Casimir bounds for spins 1 on an 11-site fragment of the face-centred cubic lattice

All 11 sites have spin s = 1. H = Σ J Sᵢ·Sⱼ over 26 bonds:
J = 1 on 1–3, 2–3, 2–4, 2–5, 2–6, 3–4, 3–5, 3–7, 3–8, 3–9, 3–10, 4–6, 4–8, 4–10, 5–6, 5–9, 5–10, 6–10, 7–8, 7–9, 7–11, 8–10, 8–11, 9–10, 9–11, 10–11
Bound E₀, the lowest of its 177,147 energies, by splitting H into solvable pieces.

Bounds are rounded outwards (lower ones down, upper ones up). Gaps, the slack and its shares come from the printed numbers.

If H is a sum of pieces, E₀ is at least the sum of their lowest eigenvalues. S(A) sums the spins on the sites A, so S(A)² = Σ s(s+1) + 2Σ Sᵢ·Sⱼ. Two such spins of sizes a and b, coupled to c (written a ⊗ b → c), have S(A)·S(B) = [c(c+1) − a(a+1) − b(b+1)]/2. Images are under the 4 symmetries generated by (4 5)(8 9) and (2 7)(4 8)(5 9)(6 11).

Minimizing each bond, E₀ ≥ −26×1×(1 + 1) = −52. That would need S₃·S(1,2,4,5,7,8,9,10) = −8×2 = −16, below its minimum −9.

A star is a site with some of its neighbours. A linear program shares the couplings among stars:
  0.5 S₃·S(1,2,4,5,8,9,10) ≥ −0.5×1×(7 + 1) = −4; likewise S₃·S(1,4,5,7,8,9,10)
  0.5 S₁₀·S(4,5,6,8,9,11) ≥ −0.5×1×(6 + 1) = −3.5
  0.5 S₂·S(3,4,5,6) ≥ −0.5×1×(4 + 1) = −2.5; likewise S₇·S(3,8,9,11)
  0.5 S₄·S(2,6,8,10) ≥ −0.5×1×(4 + 1) = −2.5; likewise S₅·S(2,6,9,10), S₈·S(4,7,10,11) and S₉·S(5,7,10,11)
  0.5 S₆·S(2,4,5,10) ≥ −0.5×1×(4 + 1) = −2.5; likewise S₁₁·S(7,8,9,10)
Pairs in several pieces get their full J: 2×0.5 = 1 on 1–3, 2–3, 2–4, 2–6, 3–4, 3–10, 4–6, 4–8, 4–10, 6–10 (and pairs equivalent by symmetry). So E₀ ≥ −2×4 − 3.5 − 2×2.5 − 4×2.5 − 2×2.5 = −31.5. No weights do better: ⟨Sᵢ·Sⱼ⟩ = −2 on 1–3; −1 on 2–3, 2–6, 3–4, 3–10, 4–8; −1.5 on 2–4; −1.375 on 4–6; −1.125 on 4–10; −1.25 on 6–10 (and images) obeys all such inequalities at this energy. But it makes S(3,4,8,10)² = 8 + 2×(−4×1 − 2×1.125) = −4.5, below its minimum 0.

Adding triangles and tetrahedra:
  (1/4) S(3,4,8,10)² ≥ 0; likewise S(3,5,9,10)²
  (1/6) S(2,3,4)² ≥ 0; likewise S(2,3,5)², S(3,7,8)² and S(3,7,9)²
  (1/4) S(2,4,6)² ≥ 0; likewise S(2,5,6)², S(7,8,11)² and S(7,9,11)²
  (1/3) S₃·S(1,2) ≥ −(1/3)×1×(2 + 1) = −1; likewise S₃·S(1,7)
  (1/12) S(3,4,8)² ≥ 0; likewise S(3,5,9)²
  (1/6) S₄·S(2,8) ≥ −(1/6)×1×(2 + 1) = −1/2; likewise S₅·S(2,9), S₈·S(4,7) and S₉·S(5,7)
  (1/4) S(4,6,10)² ≥ 0; likewise S(5,6,10)², S(8,10,11)² and S(9,10,11)²
  (1/3) S₁·S₃ ≥ −(1/3)×1×(1 + 1) = −2/3
Pairs in several pieces get their full J: 3×1/3 = 1 on 1–3, 2–3; 1/2 + 1/3 + 1/6 = 1 on 2–4, 3–4; 2×1/2 = 1 on 2–6, 3–10, 4–6, 4–10, 6–10; 1/2 + 3×1/6 = 1 on 4–8 (and pairs equivalent by symmetry). Subtract the squares' s(s+1) terms, (21/2)×2 = 21. So E₀ ≥ −2×1 − 4×1/2 − 2/3 − 21 = −77/3. Bicliques such as S(2,10)·S(3,4,5,6) gain nothing.

Any state's mean energy bounds E₀ from above. A collinear state with 3, 6, 8, 9 down frustrates 2–4, 2–5, 3–8, 3–9, 4–10, 5–10, 7–11, 10–11 and gives −18×1 + 8×1 = −10. In a coupled state Sᵢ acts as gᵢS(A) (projection theorem), with g = 1 at first. Joining A to B adds the energy K times the product S(A)·S(B), where K = Σ J gᵢgⱼ over the bonds between them:
  Align S(4,5) to 2: g = 1/2.
  Align S(7,10) to 2: g = 1/2.
  Align S(8,9) to 2: g = 1/2.
  S(7,10) with S(8,9), 2 ⊗ 2 → 2: product (6 − 6 − 6)/2 = −3, K = 4×1×(1/2)×(1/2) = 1, energy −3; g scales by 1/2 and 1/2.
  S(4,5) with S₆, 2 ⊗ 1 → 1: product (2 − 6 − 2)/2 = −3, K = 2×1×(1/2) = 1, energy −3; g scales by (6 − 3)/2 = 3/2 and −1/2.
  S(4,5,6) with S₁₁, 1 ⊗ 1 → 2: product (6 − 2 − 2)/2 = 1, K = 0, energy 0; g scales by 1/2 and 1/2.
  S₂ with S(7,8,9,10), 1 ⊗ 2 → 3: product (12 − 2 − 6)/2 = 2, K = 0, energy 0; g scales by (2 + 2)/12 = 1/3 and 2/3.
  S(2,7,8,9,10) with S(4,5,6,11), 3 ⊗ 2 → 1: product (2 − 12 − 6)/2 = −8, K = 2×1×(1/3)×(3/8) + 1×(−1/4)×(1/3) + 4×1×(1/6)×(1/2) + 4×1×(1/6)×(3/8) + 1×(−1/4)×(1/6) = 17/24, energy −17/3; g scales by (12 − 8)/2 = 2 and −1.
  S₁ with S(2,4…11), 1 ⊗ 1 → 2: product (6 − 2 − 2)/2 = 1, K = 0, energy 0; g scales by 1/2 and 1/2.
  S(1,2,4…11) with S₃, 2 ⊗ 1 → 1: product (2 − 6 − 2)/2 = −3, K = 1×(1/2) + 1×(1/3) + 2×1×(−3/16) + 4×1×(1/6) = 1.125, energy −3.375.
So E₀ ≤ −2×3 − 17/3 − 3.375 = −361/24, with S = 1.

method | certified E₀ | relative gap to −16.985
26 bonds | ≥ −52.000 | 206%
+ 515 stars | ≥ −31.500 | 85%
+ 22 triangles and tetrahedra | ≥ −25.667 | 51%
+ 89 bicliques | ≥ −25.667 | 51%
+ mixtures of S(A)², S(B)², S(A)·S(B) on pairs, ≤ 6 connected sites, stars or bicliques (0.1 s) | ≥ −19.069 | 12%
SDP, ⟨O†O⟩ ≥ 0 for O linear in the spins (23 moments, <0.1 s) | ≥ −25.123 | 48%
SDP, O quadratic (507 moments, 0.2 s) | ≥ −17.442 | 2.7%
collinear | ≤ −10.000 | 41%
coupled | ≤ −15.041 | 11%
matrix-product state (80 multiplets kept, S = 1, 1 s) | ≤ −16.985 | 0

Uncertified ⟨Sᵢ·Sⱼ⟩, averaged over images, in the matrix-product state (coupled state in brackets): −1.316 (−1.500) on 1–3, −0.897 (−0.750) on 2–3, −0.852 (−0.875) on 2–4, −0.364 (0.000) on 2–6, −0.073 (0.031) on 3–4, −1.049 (−0.500) on 3–10, −0.854 (−1.083) on 4–6, −1.295 (−0.500) on 4–8, −0.093 (−0.625) on 4–10, −1.011 (−0.167) on 6–10. The last split's slack, −16.985 + 25.667 = 8.682, divides among its pieces by how far their means in that state (from unrounded correlations) exceed their minima:
piece | mean | minimum | share with images
0.25 S(4,6,10)² | 0.52 | 0 | 24%
0.25 S(2,4,6)² | 0.465 | 0 | 21%
(1/6) S(2,3,4)² | 0.39 | 0 | 18%
0.25 S(3,4,8,10)² | 0.66 | 0 | 15%
(1/6) S₄·S(2,8) | −0.36 | −0.5 | 6%
(1/3) S₃·S(1,2) | −0.74 | −1 | 6%
(1/12) S(3,4,8)² | 0.26 | 0 | 6%
(1/3) S₁·S₃ | −0.44 | −2/3 | 3%
Rounding makes the shares total 99%.